Bottom of the lowest band, from local energies, in a hexagonal lattice with space group P6/m

A particle in the infinite continuum has H = −∇² + V, where

V = 1.5 C₁ + 1.5 C₂ − 0.4 C₃
C₁ = cos z
C₂ = [cos x + cos y + cos(x − y)] cos z
C₃ = cos(3x − y) + cos(2x − 3y) + cos(x + 2y)

The coordinates are the phases bᵢ·r of the cell's reciprocal basis, so ∇² = ∂x² + ∂x∂y + ∂y² + 0.5∂z², with energies in units of ħ²b₁²/2m. Reciprocal vectors G = (h, j, l) have integer entries, and |G|² = h² + hj + j² + 0.5l². Bound the least energy E₀, which is measured from V's mean.

Bounds are rounded outwards (lower ones down, upper ones up). Percentages come from the printed numbers.

Term by term, V ≥ v = −(1.5×1 + 1.5×3 + 0.4×3) = −7.2. To improve on E₀ ≥ −7.2, write H = (∇ + ∇S)†·(∇ + ∇S) + ε, with S real and periodic. Here ε = V + ∇²S − |∇S|² is the local energy of exp(−S). The first term is nonnegative and annihilates exp(−S), so min ε ≤ E₀ ≤ max ε (Barta).

Build S from C₁, C₂ and C₃. Each symmetrized wave C below has −∇²C = tC, so its coefficient in ∇Cᵢ·∇Cⱼ is that in CᵢCⱼ times (tᵢ + tⱼ − t)/2.

wave | t | size at most
C₁ | 0.5 | 1
C₂ | 1.5 | 3
C₃ | 7 | 3
C₄ = cos x + cos y + cos(x − y) | 1 | 3
C₅ = cos 2z | 2 | 1
C₆ = cos(2x − y) + cos(x − 2y) + cos(x + y) | 3 | 3
C₇ = [cos x + cos y + cos(x − y)] cos 2z | 3 | 3
C₈ = [cos(2x − y) + cos(x − 2y) + cos(x + y)] cos z | 3.5 | 3
C₉ = cos 2x + cos 2y + cos(2x − 2y) | 4 | 3
C₁₀ = [cos 2x + cos 2y + cos(2x − 2y)] cos z | 4.5 | 3
C₁₁ = [cos(2x − y) + cos(x − 2y) + cos(x + y)] cos 2z | 5 | 3
C₁₂ = [cos 2x + cos 2y + cos(2x − 2y)] cos 2z | 6 | 3
C₁₃ = [cos(3x − y) + cos(2x − 3y) + cos(x + 2y)] cos z | 7.5 | 3
C₁₄ = [cos(3x − 2y) + cos(2x + y) + cos(x − 3y)] cos z | 7.5 | 3
C₁₅ = [cos 3x + cos 3y + cos(3x − 3y)] cos z | 9.5 | 3
C₁₆ = [cos(4x − 2y) + cos(2x − 4y) + cos(2x + 2y)] cos z | 12.5 | 3
C₁₇ = [cos(4x − y) + cos(3x − 4y) + cos(x + 3y)] cos z | 13.5 | 3
C₁₈ = cos(5x − 4y) + cos(4x + y) + cos(x − 5y) | 21 | 3
C₁₉ = cos(6x − 2y) + cos(4x − 6y) + cos(2x + 4y) | 28 | 3

C₁² = 1/2 + (1/2) C₅, so |∇C₁|² = 1/4 − (1/4) C₅
C₁C₂ = (1/2) C₄ + (1/2) C₇, so ∇C₁·∇C₂ = (1/4) C₄ − (1/4) C₇
C₁C₃ = C₁₃, so ∇C₁·∇C₃ = 0
C₂² = 3/4 + (1/2) C₄ + (3/4) C₅ + (1/2) C₆ + (1/2) C₇ + (1/4) C₉ + (1/2) C₁₁ + (1/4) C₁₂, so |∇C₂|² = 9/8 + (1/2) C₄ + (3/8) C₅ − (1/8) C₉ − (1/2) C₁₁ − (3/8) C₁₂
C₂C₃ = (1/2) C₈ + (1/2) C₁₀ + (1/2) C₁₄ + (1/2) C₁₅ + (1/2) C₁₆ + (1/2) C₁₇, so ∇C₂·∇C₃ = (5/4) C₈ + C₁₀ + (1/4) C₁₄ − (1/4) C₁₅ − C₁₆ − (5/4) C₁₇
C₃² = 3/2 + C₃ + C₁₈ + (1/2) C₁₉, so |∇C₃|² = 21/2 + (7/2) C₃ − (7/2) C₁₈ − (7/2) C₁₉

For S = s₁C₁ + s₂C₂ + s₃C₃, ε has mean −0.25 s₁² − 1.125 s₂² − 10.5 s₃², and its terms include C₁ times 1.5 − 0.5 s₁, C₂ times 1.5 − 1.5 s₂ and C₃ times −0.4 − 7 s₃ − 3.5 s₃².

The coefficients 3, 1 and −2/35 would make ∇²S cancel V. Tuned for a term-by-term estimate, S = 0.23 C₂ − 0.059 C₃ gives
ε = −0.096063 + 1.5 C₁ + 1.155 C₂ + 0.0008165 C₃ − 0.02645 C₄ − 0.0198375 C₅ + 0.033925 C₈ + 0.0066125 C₉ + 0.02714 C₁₀ + 0.02645 C₁₁ + 0.0198375 C₁₂ + 0.006785 C₁₄ − 0.006785 C₁₅ − 0.02714 C₁₆ − 0.033925 C₁₇ + 0.0121835 C₁₈ + 0.0121835 C₁₉.
The waves add up to at most 5.706 in size, so E₀ ≥ −5.81.

Tuned for the true minimum, S = −0.19 C₁ + 0.75 C₂ − 0.029 C₃ gives
ε = −0.650668 + 1.595 C₁ + 0.375 C₂ − 0.1999435 C₃ − 0.21 C₄ − 0.2019125 C₅ − 0.07125 C₇ + 0.054375 C₈ + 0.0703125 C₉ + 0.0435 C₁₀ + 0.28125 C₁₁ + 0.2109375 C₁₂ + 0.010875 C₁₄ − 0.010875 C₁₅ − 0.0435 C₁₆ − 0.054375 C₁₇ + 0.0029435 C₁₈ + 0.0029435 C₁₉.
Subdivision proves −3.60 ≤ ε ≤ 2.2 everywhere.

Since min ε is concave in S, it can be maximized numerically, and then proved by subdivision. The listed waves join S in order of their terms' sizes in the last ε above. The shortfall is measured from the upper end of −3.1631 ≤ E₀ ≤ −3.1630, which Ritz's method and a Schur complement give in 460 fully symmetric functions (the ground state is positive, so it has that symmetry).

waves in S | rounded coefficients of C₁, C₂, C₃ | E₀ ≥ | relative shortfall | time
C₁, C₂ and C₃ | −0.20, 0.76, −0.029 | −3.590 | 13% | 0.2 s
+ C₁₁, C₁₂ | 0.16, 0.88, −0.040 | −3.349 | 5.9% | 1.5 s
+ C₄, C₇, C₉ | 1.6, 0.42, −0.03 | −3.212 | 1.5% | 0.5 s
+ C₅, C₈, C₁₀, C₁₆, C₁₇ | 1.8, 0.40, −0.04 | −3.187 | 0.76% | 0.8 s
+ C₆, C₁₃, C₁₄, C₁₅, C₁₈, C₁₉ | 1.7, 0.46, −0.03 | −3.182 | 0.60% | 1.3 s

Add one wave to C₁, C₂ and C₃ and optimize again, for six of the 16 others. C₄ with a rounded coefficient of −0.62 gives E₀ ≥ −3.268 (removing 75% of the shortfall), C₇ with 0.040 gives −3.547 (10%), C₉ with −0.19 gives −3.498 (22%), C₁₁ with 0.053 gives −3.414 (41%) and C₁₂ with 0.041 gives −3.362 (53%). C₅ removes little or nothing.

Second-order perturbation theory gives −1.5²×(1/2)/0.5 − 1.5²×(3/4)/1.5 − 0.4²×(3/2)/7 ≈ −3.409, which is provably too low, by about 7.8% of |E₀|.